Choosing moments to bound the energy of a C₁₃H₁₃ cation with one hexagon in the Hubbard model

The neutral parent is C₁₃H₁₃, with the SMILES [CH2]C(C=Cc1ccccc1)=CC=C. Its 13 carbons, numbered in that order, have one π orbital each, and the 13 bonds are 1–2–…–10, 11–12–13, 2–11 and 5–10. The Hamiltonian is H = −t Σ hᵢⱼ + U Σ nᵢ↑nᵢ↓, where hᵢⱼ = Σσ (c†ᵢσ cⱼσ + h.c.) hops along a bond. Here t = 1 and U = 4, so energies are in units of t.

E₀ is the lowest energy of this finite lattice model with 12 π electrons. Which of 11 families of constraints raise a lower bound on it most cheaply?

Bounds are rounded outwards (lower ones down, upper ones up), and in the table of candidates, shares between 1.5% and 2% are rounded down. Unless stated otherwise, gaps and percentages come from the printed numbers.

The Hückel levels are ±2.175, ±1.932, ±1.414, ±1.126, ±1, ±0.518 and 0, so 12 free electrons close a shell below a gap of 0.518, at a total of −16.33. With the interaction, the best determinant found, with Sᶻ = 1, gives E₀ ≤ −6.908, and a matrix-product state of bond dimension 200 gives E₀ ≤ −8.596. Their difference, 1.688, serves as the correlation energy.

A ground state makes the matrix ⟨A†B⟩ positive semidefinite for A, B in any list of operators, and has ⟨A†(Σnᵢ − 12)⟩ = 0, so the least ⟨H⟩ under these conditions is a lower bound. The first list has 1, cᵢσ, nᵢ, nᵢ↑nᵢ↓, cᵢ↑cᵢ↓, the spins Sᵢ and their adjoints. Averaging over spin rotations and the symmetry (6↔10, 7↔9) leaves 426 unknown moments, and the bound is −16.331, which up to rounding is no better than dropping the interaction. No state has the optimal moments found. They make atom 2 empty, single and double with probabilities p₀ = 0.0002, p₁ = 0.9998 and p₂ = 0.0000, for which Cauchy–Schwarz limits √(⟨h₁₂⟩² + ⟨h₂₃⟩² + ⟨h₂,₁₁⟩²) to √(8p₁)(√p₀ + √p₂) = 0.04, yet they have √(1.426² + 0.842² + 1.049²) = 1.96.

At atom 2 the equations of motion are
  [c₂↑, H] = −c₁↑ − c₃↑ − c₁₁↑ + 4n₂↓c₂↑,
  [n₂↓c₂↑, H] = 4n₂↓c₂↑ − (n₂↓c₁↑ − S⁻₂c₁↓ + c†₁↓c₂↑c₂↓) − (n₂↓c₃↑ − S⁻₂c₃↓ + c†₃↓c₂↑c₂↓) − (n₂↓c₁₁↑ − S⁻₂c₁₁↓ + c†₁₁↓c₂↑c₂↓).
They suggest some of these 11 candidates, each taken together with adjoints, spin-rotated images and i ↔ j:
- Hubbard operators: nᵢ↓cᵢ↑ on the 13 atoms
- bond hops: c†ᵢσ cⱼσ′ on the 13 bonds
- spin-dressed electrons: Sᶻᵢcⱼ↑ + S⁻ᵢcⱼ↓ on the 13 bonds
- charge-dressed electrons: nᵢcⱼ↑ on the 13 bonds
- pair-dressed holes: c†ⱼ↓cᵢ↑cᵢ↓ on the 13 bonds
- assisted hops: Σσ (nᵢ,−σ − ½)c†ᵢσ cⱼσ on the 13 bonds
- distant spin dressings: Sᶻᵢcₖ↑ + S⁻ᵢcₖ↓ on the 15 pairs i, k two bonds apart
- distant pairs: cᵢσ cₖσ′ on the 15 pairs i, k two bonds apart
- two-site density matrices: ρ ⪰ 0 on the 13 bonds
- three-site density matrices: ρ ⪰ 0 on the 15 connected triples
- stationarity conditions: ⟨[H, A†B]⟩ = 0, true of any eigenstate, for A and B of the form cᵢ↑ or nᵢ↓cᵢ↑

Each round tries every candidate left. The table gives the share of the remaining gap that it closes, and in brackets the moments that it adds. Of those that close at least 2% and a third of the round's largest share, the best per added moment is kept. A row ends when its family is kept. We stop after six rounds. Figures for sets whose bounds aren't printed use unrounded values.

candidate | round 1 | round 2 | round 3 | round 4 | round 5 | round 6
Hubbard operators | 80% (172) | 69% (142)
bond hops | 76% (500) | 63% (480) | 8% (480) | 5% (446) | 0.4% (378) | 0.3% (378)
spin-dressed electrons | 0% (413) | 39% (383) | 44% (575)
charge-dressed electrons | 50% (413) | 23% (383) | 10% (575) | 9% (893) | 7% (759) | 6% (759)
pair-dressed holes | 46% (393) | 24% (373) | 6% (565) | 10% (883) | 12% (759) | 11% (759)
assisted hops | 43% (850) | 26% (820) | 0.2% (808) | <0.1% (808) | 2% (606) | 1% (606)
distant spin dressings | 0% (489) | 14% (489) | 25% (654) | 26% (1032) | 17% (988) | 15% (988)
distant pairs | 0% (268) | 6% (268) | 1% (246) | 6% (246) | 0% (234) | 0% (234)
two-site density matrices | 38% (30)
three-site density matrices | 76% (828) | 61% (798) | 36% (764) | 30% (640)
stationarity conditions | 0% (226) | 1.8% (216) | 1.9% (162) | 1% (162) | 6% (137)

round | added | moments | largest block | seconds for the kept set | E₀ ≥ | gap/correlation energy
1 | two-site density matrices | 456 | 22 | 0.1 | −13.364 | 282%
2 | Hubbard operators | 598 | 22 | 0.2 | −10.074 | 88%
3 | spin-dressed electrons | 1173 | 42 | 0.6 | −9.424 | 49%
4 | three-site density matrices | 1813 | 42 | 1.9 | −9.176 | 34%
5 | stationarity conditions | 1950 | 42 | 3.2 | −9.140 | 32%
6 | distant spin dressings | 2938 | 64 | 7.9 | −9.058 | 27%

The spin-dressed electrons work together with the two-site density matrices: they raise the bound by under 0.001 in round 1, but by 1.865 in round 2. Once the Hubbard operators are in, the gain from bond hops falls from 3.015 to 0.113. Leaving one family out of the final set multiplies its gap by 1.00 (two-site density matrices), 1.75 (Hubbard operators), 1.55 (spin-dressed electrons), 1.29 (three-site density matrices), 1.05 (stationarity conditions) and 1.18 (distant spin dressings).

Here are some uncertified moments of the optima found, beside the symmetry-averaged trial state's. Some spin correlations are left out.

moment | round 1 | round 2 | round 6 | trial state
⟨n₁⟩ | 0.756 | 0.958 | 0.929 | 0.846
⟨n₂⟩ | 0.901 | 0.896 | 0.875 | 0.833
⟨n₃⟩ | 0.974 | 0.912 | 0.918 | 0.954
⟨n₄⟩ | 0.962 | 0.911 | 0.907 | 0.929
⟨n₅⟩ | 0.954 | 0.888 | 0.908 | 0.979
⟨n₁↑n₁↓⟩ | 0.013 | 0.037 | 0.035 | 0.029
⟨n₂↑n₂↓⟩ | 0.041 | 0.096 | 0.090 | 0.089
⟨n₃↑n₃↓⟩ | 0.057 | 0.062 | 0.075 | 0.097
⟨n₄↑n₄↓⟩ | 0.052 | 0.064 | 0.073 | 0.085
⟨n₅↑n₅↓⟩ | 0.034 | 0.087 | 0.093 | 0.125
⟨h₁₂⟩ | 1.022 | 1.087 | 0.972 | 1.023
⟨h₂₃⟩ | 1.219 | 0.945 | 0.844 | 0.809
⟨h₂,₁₁⟩ | 1.141 | 0.939 | 0.936 | 0.923
⟨h₃₄⟩ | 1.264 | 1.116 | 1.168 | 1.251
⟨h₄₅⟩ | 1.137 | 0.964 | 0.861 | 0.737
⟨S₁·S₂⟩ | – | – | −0.282 | −0.247
⟨S₂·S₃⟩ | – | – | −0.161 | −0.138
⟨S₂·S₁₁⟩ | – | – | −0.194 | −0.130
⟨S₃·S₄⟩ | – | – | −0.369 | −0.424

The mean occupations per one-electron orbital, each rounded on its own, are:

level | round 1 | round 2 | round 6 | trial state
−2.175 | 1.990 | 1.928 | 1.850 | 1.854
−1.932 | 1.966 | 1.908 | 1.832 | 1.830
−1.414 | 1.989 | 1.814 | 1.782 | 1.790
−1.126 | 1.976 | 1.713 | 1.692 | 1.733
−1.000 | 2.000 | 1.621 | 1.679 | 1.740
−0.518 | 1.861 | 1.244 | 1.354 | 1.525
0.000 | 0.033 | 0.799 | 0.734 | 0.347
0.518 | 0.044 | 0.382 | 0.264 | 0.295
1.000 | 0.00005 | 0.203 | 0.196 | 0.256
1.126 | 0.099 | 0.185 | 0.178 | 0.183
1.414 | 0.013 | 0.153 | 0.166 | 0.184
1.932 | 0.015 | 0.048 | 0.138 | 0.127
2.175 | 0.014 | 0.002 | 0.137 | 0.136

With the multipliers checked in interval arithmetic, the families kept give −9.058 ≤ E₀ ≤ −8.596. For other values of U, here is the bracket with the first list and Hubbard operators, and the share of it that one more family closes.

U | 1 | 2 | 8 | 16
E₀ ≤ | −13.735 | −11.605 | −5.849 | −4.082
E₀ ≥ | −13.968 | −12.318 | −7.880 | −6.208
bond hops | 6% | 5% | 1% | 0.5%
spin-dressed electrons | 59% | 56% | 44% | 48%
charge-dressed electrons | 27% | 16% | 15% | 32%
pair-dressed holes | 14% | 5% | 2% | 2%
assisted hops | 0% | 0.1% | 12% | 43%
distant spin dressings | 47% | 35% | 27% | 28%
distant pairs | 0% | 0% | 0% | 0%
two-site density matrices | 2% | 1% | 21% | 49%
three-site density matrices | 36% | 35% | 56% | 74%
stationarity conditions | 0.4% | 0.2% | 0.3% | 0.3%